Ising model on the spinel cation lattice, with J₁, J₂, J₃ and J₅′

The infinite spinel cation lattice has sites (1,1,−3), (3,−1,−1) of type A and (0,0,0), (2,2,0), (2,0,2), (0,2,2) of type B, repeated with periods (4,4,0), (4,0,4) and (0,4,4), with metric R² = x² + y² + z². Each site has a spin σ = ±1, and H = Σ J σᵢσⱼ, counting each pair once, with couplings labelled by symmetry class.

class | R² | example | pairs per site
1 | 8 | (0,0,0) to (2,2,0), B–B | 2
2 | 11 | (−3,1,1) to (0,0,0), A–B | 4
3 | 12 | (−1,3,−1) to (−3,1,1), A–A | 2/3
5′ | 27 | (3,3,3) to (0,0,0), A–B, Δz = ±3 | 4/3

Bound the ground-state energy per site, E₀, for (J₁, J₂, J₃, J₅′) = (6, 1, 4, 2), (4, 2, −2, 1), (−8, −2, 3, 5), (−2, 1, 1, −1) and (4, 1, 1, −1).

With spatial averages C = ⟨σᵢσⱼ⟩, the energy per site is E = 2J₁C₁ + 4J₂C₂ + (2/3)J₃C₃ + (4/3)J₅′C₅′. An inequality that holds in every state of a small cluster can be averaged over all the cluster's symmetry images. That makes it a linear constraint on these moments in any configuration, periodic or not. Below, a, b, c, … are the values on a cluster's sites, in order, and brackets give the classes of their pairs. Each step adds a constraint that the last optimum violates, and minimizes E again. The steps were picked from a wider search, with the final certificate known.

For (6, 1, 4, 2), E = 12C₁ + 4C₂ + (8/3)C₃ + (8/3)C₅′. Term by term, E ≥ −64/3 at the moments (C₁, C₂, C₃, C₅′) = (−1, −1, −1, −1).
On the equilateral triangle a (0,0,0), b (2,2,0), c (2,0,2) [all pairs in class 1], ⟨(a+b+c)²⟩ = 3 + 6C₁ ≥ 1, as the sum is odd, so L₁ = 1 + 3C₁ ≥ 0. It was −2 at the last optimum; now linear programming gives E ≥ −40/3 at (−1/3, −1, −1, −1).
On the triangle a (−1,3,−1), b (0,0,0), c (−3,1,1) [ab, bc in class 2; ac in 3], (a+b+c)² ≥ 1 gives L₂ = 1 + 2C₂ + C₃ ≥ 0. It was −2; now E ≥ −28/3 at (−1/3, 0, −1, −1).
On (0,0,0), (2,2,0), (−1,−1,3) [ab in 1; ac in 2; bc in 5′], (a+b+c)² ≥ 1 gives L₃ = 1 + C₁ + C₂ + C₅′ ≥ 0. It was −1/3; now E ≥ −76/9 at (−1/3, 0, −1, −2/3).
On a (3,−1,−1), b (0,0,0), c (3,3,3), d (5,1,1) [ab in 2; cd, da in 3; bc in 5′], one of a = b, b ≠ c, c ≠ d, d ≠ a must fail. Their failure rates obey (1 − C₂)/2 + (1 + C₅′)/2 + 2(1 + C₃)/2 ≥ 1, or L₄ = 2 − C₂ + 2C₃ + C₅′ ≥ 0. It was −2/3; now E ≥ −8 at (−1/3, −1/9, −7/9, −5/9).
On a (3,−1,−1), b (0,0,0), c (2,2,0), d (2,0,2), e (0,2,2) [bc, bd, be, cd, ce, de in 1; ab, ac, ad in 2; ae in 5′], ⟨(a+b+c+d+e)²⟩ = 5 + 12C₁ + 6C₂ + 2C₅′ ≥ 1, so L₅ = 2 + 6C₁ + 3C₂ + C₅′ ≥ 0. It was −8/9; now E ≥ −20/3 at (−1/3, 0, −1, 0).
The certificate is E + 20/3 = (2/3)L₁ + L₄ + (5/3)L₅ + (2/3)(1 + C₃), in which no term is negative. From above, a search of periodic cells suggests σ = −1 only where y ≡ 1, 2 mod 4 (6-site cell). Per cell 8 of 12, 12 of 24, 4 of 4 and 4 of 8 pairs are antiparallel, which matches the optimum, so E₀ = −20/3.
Relative to the ordering energy (a uniformly random configuration’s energy minus this one’s), 20/3, the gap went 220%, 100%, 40%, 27%, 20%, 0, and dropping one constraint reopens it to 20% (L₁), 20% (L₄) or 20% (L₅). For general couplings the multipliers are (2J₁ − 6J₂ − 2J₅′)/3 on L₁, J₅′ − J₂ on L₄, (3J₂ + J₅′)/3 on L₅ and (6J₂ + 2J₃ − 6J₅′)/3 on (1 + C₃). Varying J₅′ alone, the proof holds for 1 ≤ J₅′ ≤ 7/3.

For (4, 2, −2, 1), E = 8C₁ + 8C₂ − (4/3)C₃ + (4/3)C₅′. With L₁ to L₅, E ≥ −8 at (0, −1, 1, 1).
On (0,0,0), (−3,1,1), (0,2,2) [ac in 1; ab, bc in 2], (a+b+c)² ≥ 1 gives L₆ = 1 + C₁ + 2C₂ ≥ 0. It was −1; now E ≥ −6 at (0, −1/2, 1, −1/2).
The certificate is E + 6 = (1/2)L₃ + (5/6)L₅ + (5/2)L₆ + (4/3)(1 − C₃). Take σ = −1 only where x − y − z ≡ 3, 4, 5 mod 8 (6-site cell). Per cell 6 of 12, 18 of 24, 0 of 4 and 6 of 8 pairs are antiparallel, which matches the optimum, so E₀ = −6.
Relative to the ordering energy, 6, the gap went 33%, 0, and dropping one constraint reopens it to 3.7% (L₃), 19% (L₅) or 33% (L₆). As C₅′ = −1/2 + (9/8)L₃ − (1/8)L₅ − (3/8)L₆, any configuration within ε of E₀ has −1/2 − (3/20)ε ≤ C₅′ ≤ −1/2 + (9/4)ε.

For (−8, −2, 3, 5), E = −16C₁ − 8C₂ + 2C₃ + (20/3)C₅′. With L₁ to L₆, E ≥ −92/3 at (1, 1, 0, −1).
On the sites of L₃, (b+c−a)² ≥ 1 gives L₇ = 1 − C₁ − C₂ + C₅′ ≥ 0. It was −2; now E ≥ −58/3 at (1, 1, −1, 1).
On the sites of L₂, (a−b+c)² ≥ 1 gives L₈ = 1 − 2C₂ + C₃ ≥ 0. It was −2; now E ≥ −18 at (1, 0, −1, 0).
The certificate is E + 18 = (20/3)L₇ + (2/3)L₈ + (28/3)(1 − C₁) + (4/3)(1 + C₃). Take σ = +1 only where x ≡ 3 mod 4 (6-site cell). Per cell 0 of 12, 12 of 24, 4 of 4 and 4 of 8 pairs are antiparallel, which matches the optimum, so E₀ = −18.
Relative to the ordering energy, 18, the gap went 70%, 7.4%, 0, and dropping one constraint reopens it to 59% (L₇) or 7.4% (L₈). For general couplings the multipliers are 4J₅′/3 on L₇, (−6J₂ − 2J₅′)/3 on L₈, (−6J₁ − 4J₅′)/3 on (1 − C₁) and (6J₂ + 2J₃ + 2J₅′)/3 on (1 + C₃). Varying J₃ alone, the proof holds for J₃ ≥ 1. Below 1 the structure is beaten by σ = +1 everywhere, with moments (1, 1, 1, 1).

For (−2, 1, 1, −1), E = −4C₁ + 4C₂ + (2/3)C₃ − (4/3)C₅′. With L₁ to L₈, E ≥ −26/3 at (1, −1, 1, 1).
On the sites of L₃, (a−b+c)² ≥ 1 gives L₉ = 1 − C₁ + C₂ − C₅′ ≥ 0. It was −2; now E ≥ −6 at (1, −1, 1, −1).
The certificate is E + 6 = (2/3)L₂ + (4/3)L₉ + (8/3)(1 − C₁) + (4/3)(1 + C₂). Take σ = +1 on type A and σ = −1 on type B. Per cell 0 of 12, 24 of 24, 0 of 4 and 8 of 8 pairs are antiparallel, which matches the optimum, so E₀ = −6.
Relative to the ordering energy, 6, the gap went 44%, 0, and dropping one constraint reopens it to 22% (L₂) or 44% (L₉). As C₃ = 1 + L₂ − 2(1 + C₂), and C₃ ≤ 1 always, any configuration within ε of E₀ has 1 − (3/2)ε ≤ C₃ ≤ 1.

For (4, 1, 1, −1), E = 8C₁ + 4C₂ + (2/3)C₃ − (4/3)C₅′. With L₁ to L₉, E ≥ −50/9 at (−1/3, −1/3, −1/3, 1).
On a (1,1,−3), b (0,−2,−2), c (−2,0,−2), d (3,−1,−1), e (−1,3,−1), f (−2,−2,0), g (0,0,0), k (2,2,0), l (1,−3,1), m (−3,1,1), o (2,0,2), p (0,2,2), add these lines, whose means follow the arrows:
  2(ko + kp + op) + bc + bf + bg + cf + cg + fg + gk + go + gp → 15C₁
  ak + lo + mp → 3C₂
  2(ad + ae) + dl + em → 6C₃
  −(af + bm + cl) − 3(dp + eo) → −9C₅′
  kl + km − (ao + ap) → 0, in a further class 5, with R² = 27
Over 2¹² states the least sum is −13, so L₁₀ = 13 + 15C₁ + 3C₂ + 6C₃ − 9C₅′ ≥ 0. It was −4; now E ≥ −46/9 at (−1/3, −1/3, 1/3, 1).
On (3,−1,−1), (0,0,0), (3,3,3) [ab in 2; bc in 5′; ac in a further class 6, with R² = 32], (a+b−c)² ≥ 1 gives 1 + C₂ − C₅′ − C₆ ≥ 0. On the centred tetrahedron a (5,−3,−3), b (1,1,−3), c (3,−1,−1), d (1,−3,1), e (5,1,1) [ac, bc, cd, ce in 3; ab, ad, ae, bd, be, de in 6], ⟨(a+b−c+d+e)²⟩ = 5 − 8C₃ + 12C₆ ≥ 1, so 1 − 2C₃ + 3C₆ ≥ 0. Adding these two with weights 3 and 1 cancels C₆ and leaves L₁₁ = 4 + 3C₂ − 2C₃ − 3C₅′ ≥ 0. It was −2/3; now E ≥ −224/45 at (−14/45, −31/90, 2/15, 9/10).
On a cluster of 18 sites, optimized weights (not listed), checked on all 2¹⁸ states, give L₁₂ = 188 + 285C₁ + 327C₂ + 53C₃ − 15C₅′ ≥ 0. It was −296/15; now E ≥ −10034/2061 at (−1/3, −188/687, 45/229, 638/687).
On the sites of L₅, ⟨(b+c+d+e−a)²⟩ = 5 + 12C₁ − 6C₂ − 2C₅′ ≥ 1, so L₁₃ = 2 + 6C₁ − 3C₂ − C₅′ ≥ 0. It was −74/687; now E ≥ −36524/7593 at (−2420/7593, −4289/15186, 440/2531, 4733/5062).
The certificate is E + 36524/7593 = (42/2531)L₁₀ + (1027/7593)L₁₁ + (40/2531)L₁₂ + (4109/7593)L₁₃. Take σ = −1 only at (3,3,−5), (1,1,−3), (6,0,−2), (2,4,−2), (0,6,−2), (3,−1,−1), (7,3,−1), (0,−8,0), (−2,−2,0), (6,−2,0), (−8,0,0), (0,0,0), (−6,2,0), (4,4,0), (−2,6,0), (6,6,0), (2,10,0), (9,5,1), (4,−2,2), (0,2,2), (−2,4,2), (3,−5,3), (−5,3,3), (3,3,3), (1,1,5), (−2,0,6), (0,2,10), with periods (4,4,8), (−4,8,4), (8,8,−8) (54-site cell). Per cell 72 of 108, 132 of 216, 18 of 36 and 12 of 72 pairs are antiparallel, and the moments are (−1/3, −2/9, 0, 2/3), so −36524/7593 ≤ E₀ ≤ −40/9. The gap, (42/2531)·(4/3) + (1027/7593)·(4/3) + (40/2531)·(31/3) = 8332/22779, comes from L₁₀ = 4/3, L₁₁ = 4/3 and L₁₂ = 31/3. The search did not close it.
Relative to the ordering energy, 40/9, the gap went 25%, 15%, 12%, 9.5%, 8.2%, and dropping one constraint widens it to 8.6% (L₁₀), 11% (L₁₁), 12% (L₁₂) or 9.5% (L₁₃). The simpler choice of σ = +1 only at (3,−1,−1), (−2,−2,0), (5,1,1), (−6,0,2), (2,0,2), (0,2,2), (0,4,4), (0,0,8), with periods (4,0,4), (0,8,0), (−4,4,8) (18-site cell) has moments (−1/3, −2/9, 1/3, 2/3), so the certificate's nonzero terms are L₁₀ = 10/3, L₁₁ = 2/3 and L₁₂ = 28, and it lies (42/2531)·(10/3) + (1027/7593)·(2/3) + (40/2531)·28 = 13394/22779 above the lower bound.

The searches whose results were kept took 2 s.